Testing second-order perturbation theory for a cosine potential between two walls

(a) A particle on 0 < θ < π, with ψ = 0 at both ends, has H = −d²/dθ² + V with V = 6 cos θ − (1/2) cos 2θ (ħ²/2m = 1). E₀ is its lowest energy. Let C be the energy through second order in P = V. First order is too high and the second-order term is negative, which suggests E₀ ≥ C. Prove or refute this.
(b) As in (a), with V = 6 cos θ − cos 2θ.

Bounds are rounded outwards (lower ones down, upper ones up), and in the proof C is rounded towards E₀. Gaps and percentages come from the rounded numbers as printed.

(a) Writing ψ = f(θ) sin θ turns H into −∇² + V on f, where ∇²f = f″ + 2f′ cot θ, with weight sin²θ, and V gains the constant 1. With c = cos θ ∈ [−1, 1] and the constant 1 included, V = −c² + 6c + 3/2.

Without P = −c² + 6c + 1/2 the state is φ = 1, at energy 1. Averaging over the normalized measure, ⟨cⁿ⁺²⟩/⟨cⁿ⟩ = (n + 1)/(n + 4) and odd moments vanish, so ⟨c²⟩ = 1/4 and ⟨c⁴⟩ = 1/8. Then the first order is ⟨−c² + 6c + 1/2⟩ = −1/4 + 1/2 = 1/4. The correction gφ solves −∇²g = c² − 6c − 1/4, and matching powers gives g = c²/8 − 2c. The second order is
  ⟨g(P − 1/4)⟩ = ⟨−c⁴/8 + 11c³/4 − 383c²/32 − c/2⟩ = −1/64 − 383/128 = −385/128
so C = 1 + 1/4 − 385/128 = −225/128 < −1.757.

For real W(θ), integrating ‖f′ + Wf‖² by parts gives H = A†A + U, with A = d/dθ + W and U = V + div W − W², where div W = W′ + 2W cot θ. As A†A ≥ 0, E₀ ≥ inf U, and a number lies under U if the difference can be written with no negative term. With W = a sin θ, U = (a² − 1)c² + (3a + 6)c + 3/2 − a², and inf U is largest near a = −1.49. For W = −(3/2) sin θ,
  div W = −9c/2 and W² = 9/4 − 9c²/4
  U = 5c²/4 + 3c/2 − 3/4
  U + 6/5 = 5c²/4 + 3c/2 + 9/20 = (5/4)(c + 3/5)² ≥ 0
so E₀ ≥ −6/5 = −1.2. That exceeds C, so the claim is true here.

Upper bound. The mean energy of any trial state is at least E₀. Take f = 1 − c, so that f′ = sin θ. Averaging over the normalized measure, ⟨cⁿ⁺²⟩/⟨cⁿ⟩ = (n + 1)/(n + 4) and odd moments vanish, so ⟨c²⟩ = 1/4 and ⟨c⁴⟩ = 1/8. Then
  norm = ⟨c² − 2c + 1⟩ = 1/4 + 1 = 5/4
  kinetic = ⟨−c² + 1⟩ = −1/4 + 1 = 3/4
  potential = ⟨−c⁴ + 8c³ − 23c²/2 + 3c + 3/2⟩ = −1/8 − 23/8 + 3/2 = −3/2
and E₀ ≤ (3/4 − 3/2)/(5/4) = −3/5 = −0.6.

A more flexible state does better. Take f = 1 − 2c + 3c²/2, so that f′ = (2 − 3c) sin θ. With ⟨c⁶⟩ = 5/64 as well,
  norm = ⟨9c⁴/4 − 6c³ + 7c² − 4c + 1⟩ = 9/32 + 7/4 + 1 = 97/32
  kinetic = ⟨−9c⁴ + 12c³ + 5c² − 12c + 4⟩ = −9/8 + 5/4 + 4 = 33/8
  potential = ⟨−9c⁶/4 + 39c⁵/2 − 317c⁴/8 + 37c³ − 29c²/2 + 3/2⟩ = −45/256 − 317/64 − 29/8 + 3/2 = −1857/256
and E₀ ≤ (33/8 − 1857/256)/(97/32) = −801/776 < −1.032.

So −1.200 ≤ E₀ ≤ −1.032, a gap of 3.1% of the zero-point energy (5.43). Numerically (uncertified) E₀ ≈ −1.0729. On the same scale the lower bound misses it by 2.3%, and the upper bounds −0.600 and −1.032 by 8.7% and 0.75%. C ≈ −1.7578 lies below the numerical E₀ by 13% of that scale.

(b) With c = cos θ ∈ [−1, 1] and the constant 1 included, V = −2c² + 6c + 2.

Without P = −2c² + 6c + 1 the state is φ = 1, at energy 1. Averaging over the normalized measure, ⟨cⁿ⁺²⟩/⟨cⁿ⟩ = (n + 1)/(n + 4) and odd moments vanish, so ⟨c²⟩ = 1/4 and ⟨c⁴⟩ = 1/8. Then the first order is ⟨−2c² + 6c + 1⟩ = −1/2 + 1 = 1/2. The correction gφ solves −∇²g = 2c² − 6c − 1/2, and matching powers gives g = c²/4 − 2c. The second order is
  ⟨g(P − 1/2)⟩ = ⟨−c⁴/2 + 11c³/2 − 95c²/8 − c⟩ = −1/16 − 95/32 = −97/32
so C = 1 + 1/2 − 97/32 = −49/32 < −1.531.

With W = a sin θ, U = (a² − 2)c² + (3a + 6)c + 2 − a², and inf U is largest near a = −1.67. For W = −(5/3) sin θ,
  div W = −5c and W² = 25/9 − 25c²/9
  U = 7c²/9 + c − 7/9
  U + 10/9 = 7c²/9 + c + 1/3 = (7/9)(c + 9/14)² + 1/84 ≥ 0
so E₀ ≥ −10/9 > −1.112. That exceeds C, so the claim is true here.

Upper bound. Take f = 1 − 4c/3, so that f′ = (4/3) sin θ. Averaging over the normalized measure, ⟨cⁿ⁺²⟩/⟨cⁿ⟩ = (n + 1)/(n + 4) and odd moments vanish, so ⟨c²⟩ = 1/4 and ⟨c⁴⟩ = 1/8. Then
  norm = ⟨16c²/9 − 8c/3 + 1⟩ = 4/9 + 1 = 13/9
  kinetic = ⟨−16c²/9 + 16/9⟩ = −4/9 + 16/9 = 4/3
  potential = ⟨−32c⁴/9 + 16c³ − 130c²/9 + 2c/3 + 2⟩ = −4/9 − 65/18 + 2 = −37/18
and E₀ ≤ (4/3 − 37/18)/(13/9) = −1/2 = −0.5.

A more flexible state does better. Take f = 1 − 2c + 3c²/2, so that f′ = (2 − 3c) sin θ. With ⟨c⁶⟩ = 5/64 as well,
  norm = ⟨9c⁴/4 − 6c³ + 7c² − 4c + 1⟩ = 9/32 + 7/4 + 1 = 97/32
  kinetic = ⟨−9c⁴ + 12c³ + 5c² − 12c + 4⟩ = −9/8 + 5/4 + 4 = 33/8
  potential = ⟨−9c⁶/2 + 51c⁵/2 − 91c⁴/2 + 38c³ − 12c² − 2c + 2⟩ = −45/128 − 91/16 − 3 + 2 = −901/128
and E₀ ≤ (33/8 − 901/128)/(97/32) = −373/388 < −0.961.

So −1.112 ≤ E₀ ≤ −0.961, a gap of 2.5% of the zero-point energy (5.97). Numerically (uncertified) E₀ ≈ −1.0274. On the same scale the lower bound misses it by 1.4%, and the upper bounds −0.500 and −0.961 by 8.8% and 1.1%. C ≈ −1.5313 lies below the numerical E₀ by 8.4% of that scale.